Envelope bounds from Coulomb and oscillator tangents

(a) A particle in three dimensions has H = −∇² + V with V = r² − 1/√(r² + 16) (ħ²/2m = 1). E(n, ℓ) is the level with n radial nodes and angular momentum ℓ. Enclose E(0, 0), E(1, 2) and E(1, 5).
(b) As in (a), with V = 4r² − 1/√(r² + 16).

Bounds are rounded outwards (lower ones down, upper ones up). Percentage gaps come from the rounded numbers as printed.

(a) Here V′ = 2r + r/(r² + 16)^(3/2), and
  (r²V′)′ = 6r² + 48r²/(r² + 16)^(5/2) ≥ 0
  (V′/r)′ = −3r/(r² + 16)^(5/2) ≤ 0
So V is convex in −1/r and concave in r². It lies above each tangent A − Z/r, with levels A − Z²/(2n + 2ℓ + 2)², and below each tangent B + ω²r², with levels B + ω(4n + 2ℓ + 3).

E(0, 0). The best Coulomb contact solves r³V′ = 2, near r = 0.998. At r = 1, Z = r²V′ = 2 + √17/289 and A = V + rV′ = 3 − 16√17/289, so E ≥ 3 − 16√17/289 − (1 + √17/578)² > 1.75. For the oscillator r³V′ = 9/2 near 1.22. At r = 4/3, ω² = V′/(2r) = 1 + 27√10/12800 and B = V − rV′/2 = −63√10/800, so E ≤ −63√10/800 + 3√(1 + 27√10/12800) < 2.77.

E(1, 2). The best Coulomb contact solves r³V′ = 32, near r = 2.00. At r = 2, Z = r²V′ = 16 + √5/25 and A = V + rV′ = 12 − 2√5/25, so E ≥ 12 − 2√5/25 − (2 + √5/200)² > 7.77. For the oscillator r³V′ = 121/2 near 2.34. At r = 5/2, ω² = V′/(2r) = 1 + 4√89/7921 and B = V − rV′/2 = −203√89/7921, so E ≤ −203√89/7921 + 11√(1 + 4√89/7921) < 10.79.

E(1, 5). The best Coulomb contact solves r³V′ = 98, near r = 2.64. At r = 8/3, Z = r²V′ = 1024/27 + 8√13/169 and A = V + rV′ = 64/3 − 27√13/676, so E ≥ 64/3 − 27√13/676 − (512/189 + 4√13/1183)² > 13.78. For the oscillator r³V′ = 289/2 near 2.91. At r = 3, ω² = V′/(2r) = 251/250 and B = V − rV′/2 = −59/250, so E ≤ −59/250 + 17√(251/250) < 16.80.

The bounds, and their gap as a share of the state's kinetic energy, are
level | lower | upper | numerical (uncertified) | kinetic energy (uncertified) | gap
E(0, 0) | 1.75 | 2.77 | 2.761 | 1.50 | 68%
E(1, 2) | 7.77 | 10.79 | 10.782 | 5.51 | 55%
E(1, 5) | 13.78 | 16.80 | 16.795 | 8.52 | 35%

(b) Here V′ = 8r + r/(r² + 16)^(3/2), and
  (r²V′)′ = 24r² + 48r²/(r² + 16)^(5/2) ≥ 0
  (V′/r)′ = −3r/(r² + 16)^(5/2) ≤ 0
So V is convex in −1/r and concave in r².

E(0, 0). The best Coulomb contact solves r³V′ = 2, near r = 0.707. At r = 2/3, Z = r²V′ = 64/27 + √37/1369 and A = V + rV′ = 16/3 − 54√37/1369, so E ≥ 16/3 − 54√37/1369 − (32/27 + √37/2738)² > 3.6. For the oscillator r³V′ = 9/2 near 0.866. At r = 4/5, ω² = V′/(2r) = 4 + 125√26/86528 and B = V − rV′/2 = −265√26/5408, so E ≤ −265√26/5408 + 3√(4 + 125√26/86528) < 5.8.

E(1, 2). The best Coulomb contact solves r³V′ = 32, near r = 1.41. At r = 4/3, Z = r²V′ = 512/27 + √10/100 and A = V + rV′ = 64/3 − 27√10/400, so E ≥ 64/3 − 27√10/400 − (64/27 + √10/800)² > 15.4. For the oscillator r³V′ = 121/2 near 1.66. At r = 5/3, ω² = V′/(2r) = 17603/4394 and B = V − rV′/2 = −1089/4394, so E ≤ −1089/4394 + 11√(17603/4394) < 21.8.

E(1, 5). The best Coulomb contact solves r³V′ = 98, near r = 1.87. At r = 9/5, Z = r²V′ = 5832/125 + 729√481/231361 and A = V + rV′ = 972/25 − 2000√481/231361, so E ≥ 972/25 − 2000√481/231361 − (2916/875 + 729√481/3239054)² > 27.5. For the oscillator r³V′ = 289/2 near 2.06. At r = 2, ω² = V′/(2r) = 4 + √5/400 and B = V − rV′/2 = −11√5/100, so E ≤ −11√5/100 + 17√(4 + √5/400) < 33.8.

The bounds, and their gap as a share of the state's kinetic energy, are
level | lower | upper | numerical (uncertified) | kinetic energy (uncertified) | gap
E(0, 0) | 3.6 | 5.8 | 5.76 | 3.00 | 73%
E(1, 2) | 15.4 | 21.8 | 21.77 | 11.0 | 58%
E(1, 5) | 27.5 | 33.8 | 33.78 | 17.0 | 37%